Ground-state bootstrap of a loop of three Josephson junctions

Superconducting islands 1 and 2 and the ground, 0, are joined by the junctions 1–0 (area 2, two pairs at a time), 1–2 (flux phase π) and 2–0. A junction of the default area, 1, has capacitance C and Josephson energy 10, in units of e²/2C. H = 4nᵀc⁻¹n + V, where c is the capacitance matrix in units of C, nⱼ = −i ∂/∂φⱼ counts Cooper pairs, with no cut-off, and
  V = −10 cos φ₂ − 20 cos 2φ₁ + 10 cos(φ₁ − φ₂).
Bound the ground energy E₀ on both sides.

Bounds, including derived ones, are rounded outwards (lower ones down, upper ones up). Gaps and growth factors come from the printed numbers.

Here c = [3, −1; −1, 2], so the charging energy is 1.6n₁² + 1.6n₁n₂ + 2.4n₂². The ground state is invariant under (φ₁, φ₂) → (−φ₁, −φ₂). For an angle θ, write i[H, θ] = 2κm with [θ, m] = i, and V′ = i[m, V]. The stationarity of m sin tθ is the recursion 2κt⟨m cos tθ m⟩ = ⟨V′ sin tθ⟩ − ½κt³⟨cos tθ⟩. For instance, at t = 1:
  θ = 2φ₁: κ = 6.4, m = 0.5n₁ + 0.25n₂, V′ = 2.5 sin φ₂ + 20 sin 2φ₁ − 2.5 sin(φ₁ − φ₂)
    ⟨m cos θ m⟩ = (200 − 64⟨cos 2φ₁⟩ − 25⟨cos(φ₁ + φ₂)⟩ − 25⟨cos(2φ₁ + φ₂)⟩ + 25⟨cos(2φ₁ − φ₂)⟩ − 200⟨cos 4φ₁⟩ + 25⟨cos(3φ₁ − φ₂)⟩)/256
  θ = φ₁ − φ₂: κ = 2.4, m = (n₁ − 2n₂)/3, V′ = (−20 sin φ₂ + 40 sin 2φ₁ − 30 sin(φ₁ − φ₂))/3
    ⟨m cos θ m⟩ = (−75 + 50⟨cos φ₁⟩ + 100⟨cos(φ₁ + φ₂)⟩ − 18⟨cos(φ₁ − φ₂)⟩ − 50⟨cos(φ₁ − 2φ₂)⟩ − 100⟨cos(3φ₁ − φ₂)⟩ + 75⟨cos(2φ₁ − 2φ₂)⟩)/72
  θ = φ₂: κ = 2.4, m = (n₁ + 3n₂)/3, V′ = (30 sin φ₂ + 40 sin 2φ₁ + 20 sin(φ₁ − φ₂))/3
    ⟨m cos θ m⟩ = (75 − 50⟨cos φ₁⟩ − 18⟨cos φ₂⟩ − 75⟨cos 2φ₂⟩ − 100⟨cos(2φ₁ + φ₂)⟩ + 100⟨cos(2φ₁ − φ₂)⟩ + 50⟨cos(φ₁ − 2φ₂)⟩)/72

For a real periodic F, H is the local energy ε = (H exp F)/exp F plus a positive form in the operators ∂ⱼ − ∂ⱼF. Take
  F = 1.1 cos φ₂ + 1.1 cos 2φ₁ − 1.1 cos(φ₁ − φ₂)
  ∂₁F = −2.2 sin 2φ₁ + 1.1 sin(φ₁ − φ₂)
  ∂₂F = −1.1 sin φ₂ − 1.1 sin(φ₁ − φ₂)
  ε = −6.776 + 1.936 cos φ₁ − 7.36 cos φ₂ − 12.96 cos 2φ₁ + 1.936 cos(φ₁ + φ₂) + 7.36 cos(φ₁ − φ₂) + 1.452 cos 2φ₂ + 1.936 cos(2φ₁ + φ₂) − 1.936 cos(2φ₁ − φ₂) − 1.936 cos(φ₁ − 2φ₂) + 3.872 cos 4φ₁ − 1.936 cos(3φ₁ − φ₂) + 1.452 cos(2φ₁ − 2φ₂)
A sum of squares proves ε ≥ −28.9, so E₀ ≥ −28.9. With more harmonics,
  F = −3.39 cos φ₁ + 1.01 cos φ₂ + 0.41 cos 2φ₁ − 1.26 cos(φ₁ − φ₂) − 0.03 cos(2φ₁ + φ₂) − 0.13 cos(2φ₁ − φ₂) − 0.02 cos 4φ₁
  ε = −12.91868 + 0.53568 cos φ₁ − 10.63888 cos φ₂ − 7.85112 cos 2φ₁ − 2.31936 cos(φ₁ + φ₂) + 8.65744 cos(φ₁ − φ₂) + 1.20852 cos 2φ₂ − 4.8816 cos 3φ₁ + 0.2776 cos(2φ₁ + φ₂) + 2.01696 cos(2φ₁ − φ₂) − 2.03616 cos(φ₁ − 2φ₂) + 0.04152 cos 4φ₁ + 0.32616 cos(3φ₁ + φ₂) + 0.23112 cos(3φ₁ − φ₂) − 0.1212 cos(2φ₁ + 2φ₂) + 1.80008 cos(2φ₁ − 2φ₂) + 0.43392 cos 5φ₁ − 0.16304 cos(4φ₁ + φ₂) − 0.1912 cos(4φ₁ − φ₂) + 0.52416 cos(3φ₁ − 2φ₂) − 0.10496 cos 6φ₁ + 0.08064 cos(5φ₁ − φ₂) + 0.0054 cos(4φ₁ + 2φ₂) + 0.04732 cos(4φ₁ − 2φ₂) + 0.0096 cos(6φ₁ + φ₂) + 0.02496 cos(6φ₁ − φ₂) + 0.00512 cos 8φ₁
Now ε ≥ −28.24, so E₀ ≥ −28.24.

At level L, an operator O combines products of up to L of V's exponentials, and of up to L − 1 with one nⱼ. Every state has ⟨O†O⟩ ≥ 0, and the ground state is stationary and has ⟨O†[H, O]⟩ ≥ 0 too. The least and greatest ⟨H⟩ that they allow bound E₀, by exactly checked semidefinite duals. The gap is from the lower bound to the best trial energy, relative to the zero-point energy, E₀ − min V ≈ 12.2.

L | operators | lower, from ⟨O†O⟩ alone | lower | upper | gap | seconds
1 | 9 | −28.82 | −28.67 | none | 0.068 | 0.1
2 | 39 | −27.8431 | −27.8384 | −11.5 | 9.3×10⁻⁵ | 0.9
3 | 103 | −27.83774 | −27.837291 | −12.2 | 2.0×10⁻⁶ | 19

Trial states give E₀ ≤ −27.21 (a product state) and E₀ ≤ −27.837266 (all |nⱼ| ≤ 15). With constraints left out at level 2:

restriction | lower | distance from the best trial energy grows by
no exponential multiplies an nⱼ | −27.867 | ×26
only multiples of one term's angle | −27.8470 | ×8.6
⟨O†[H, O]⟩ ≥ 0 only at level 1, stationarity kept | −27.8430 | ×5.1
no new operator uses φ₁ − φ₂ | −27.851 | ×12
no new operator uses φ₂ | −27.851 | ×12

The constraints bound other means too. The last two columns are uncertified.

mean of | certified at level 2, with ⟨H⟩ ≤ the trial energy | an optimum of ⟨O†O⟩ ≥ 0 at level 1 | product state
cos 2φ₁ | [0.80578, 0.80597] | 0.81 | 0.81
cos(φ₁ − φ₂) | [−0.87552, −0.87525] | −0.87 | −0.83
cos φ₂ | [0.87525, 0.87552] | 0.87 | 0.88
n₁² | [2.5716, 2.5740] | 2.12 | 2.38
n₁n₂ | [−0.5232, −0.5219] | −0.46 | 0 within 10⁻⁴
n₂² | [1.0441, 1.0460] | 0.91 | 0.94

O = −sin φ₂ − sin(φ₁ − φ₂) has zero mean, ⟨O[H, O]⟩ ≤ 6.322 and ⟨O²⟩ ≥ 0.737, so E₁ − E₀ ≤ 8.579 (diagonalization gives 8.350). The harmonic approximation min V + ½Σω, with min V ≈ −40 and ω ≈ 8.94, 16.49, gives −27.285, which is provably too high.